Spectral gap of a quantum graph with twelve vertices and 20 wires

The wires are DG of length 1; AB, AJ, BK, CF, EG, FK, GL, HJ, IK of length 2; BC, CE, DL, EF, EH, FI, HL of length 3; AD, IL, JK of length 4. The Hamiltonian is −d²/dx², with ψ continuous and outgoing slopes that add up to zero at each vertex, so λ₁ = 0. Bound the gap λ₂. How far does it rise when two vertices are merged?

Bounds are rounded outwards (lower ones down, upper ones up). Percentages and ratios come from the printed bounds.

No single cut disconnects the graph, so rearrangement compares it with a ring of the same length 52: λ₂ ≥ π²/676 ≥ 0.0146.

From above, take ψ linear on each wire, with A = 0, B = −5, C = −6, D = 8, E = 1, F = −6, G = 7, H = 4, I = −4, J = 0, K = −6, L = 8.

wire | ℓ | ∫ψ′² | ∫ψ | ∫ψ²
AB | 2 | 25/2 | −5 | 50/3
AD | 4 | 16 | 16 | 256/3
AJ | 2 | 0 | 0 | 0
BC | 3 | 1/3 | −33/2 | 91
BK | 2 | 1/2 | −11 | 182/3
CE | 3 | 49/3 | −15/2 | 31
CF | 2 | 0 | −12 | 72
DG | 1 | 1 | 15/2 | 169/3
DL | 3 | 0 | 24 | 192
EF | 3 | 49/3 | −15/2 | 31
EG | 2 | 18 | 8 | 38
EH | 3 | 3 | 15/2 | 21
FI | 3 | 4/3 | −15 | 76
FK | 2 | 0 | −12 | 72
GL | 2 | 1/2 | 15 | 338/3
HJ | 2 | 8 | 4 | 32/3
HL | 3 | 16/3 | 18 | 112
IK | 2 | 2 | −10 | 152/3
IL | 4 | 36 | 8 | 64
JK | 4 | 9 | −12 | 48
all | 52 | 877/6 | −1/2 | 1241

With its mean removed, λ₂ ≤ (877/6)/(1241 − (−1/2)²/52) = 91208/774381 ≤ 0.1178.

On all such functions, ∫ψ′² − 0.117∫ψ² has the diagonal (0.938, 1.060, 0.8547, 1.271, 1.071, 1.277, 1.805, 0.8547, 0.7323, 0.938, 1.36, 0.9487) and the off-diagonals −1.0195 for ℓ = 1, −0.539 for ℓ = 2, −0.3918 for ℓ = 3 and −0.328 for ℓ = 4. Of its pivots 0.938, 0.751, 0.650, 1.09, 0.832, 0.198, −1.33, 1.34, 0.823, 0.713, 1.52, 0.0084, one is negative, so these functions' gap exceeds 0.117. The rest of a general ψ vanishes at the vertices, adds its energy without a cross term, and costs at least π²/16. By Cauchy–Schwarz, 1/λ₂ ≤ 1/0.117 + 16/π², so λ₂ ≥ 0.09834. Dividing the wires into equal elements, the same two arguments give:

length | nodes | lower | upper | width/upper | time
1 | 44 | 0.1094 | 0.1107 | 1.2% | 3 ms
1/2 | 96 | 0.10960 | 0.10992 | 0.29% | 8 ms
1/4 | 200 | 0.109647 | 0.109724 | 0.070% | 30 ms
1/8 | 408 | 0.109657 | 0.109677 | 0.018% | 0.2 s

On a wire of length ℓ, a solution of energy k² is fixed by its end values, which allows an exact count. The number of levels below k² is Σ⌊kℓ/π⌋ plus the number of negative Gaussian pivots of the vertex matrix with diagonal Σ cot kℓ and off-diagonals −1/sin kℓ.

Here every kℓ is below π, so only the pivots count.

k | pivots, A to L | count
0.33115 | 2.82, 2.28, 1.96, 3.23, 2.50, 0.562, −4.77, 3.92, 2.42, 2.10, 4.49, 5.0×10⁻⁵ | 1
0.33116 | 2.82, 2.28, 1.96, 3.23, 2.50, 0.561, −4.78, 3.92, 2.42, 2.10, 4.49, −0.00043 | 2

The count alone gives 0.1096603 ≤ λ₂ ≤ 0.1096670, and its lower bound is 7.5 times the first one.

Merging is one constraint, so the new gap lies between λ₂ and λ₃. The same count gives λ₃ ≤ 0.1542, and is repeated for eight of the 66 pairs, starting where the trial ψ differs most.

merged | trial ψ at its vertices | new λ₂ ≥ | new λ₂ ≤ | change of midpoint
C with D | −6, 8 | 0.15038 | 0.15039 | +37%
F with G | −6, 7 | 0.15286 | 0.15287 | +39%
B with H | −5, 4 | 0.12786 | 0.12787 | +17%
E with F | 1, −6 | 0.12844 | 0.12845 | +17%
E with G | 1, 7 | 0.12744 | 0.12745 | +16%
H with J | 4, 0 | 0.11424 | 0.11425 | +4.2%
B with C | −5, −6 | 0.10980 | 0.10981 | +0.13%
C with K | −6, −6 | 0.10966 | 0.10967 | unresolved

Among these, the largest rise is 39%, for F with G.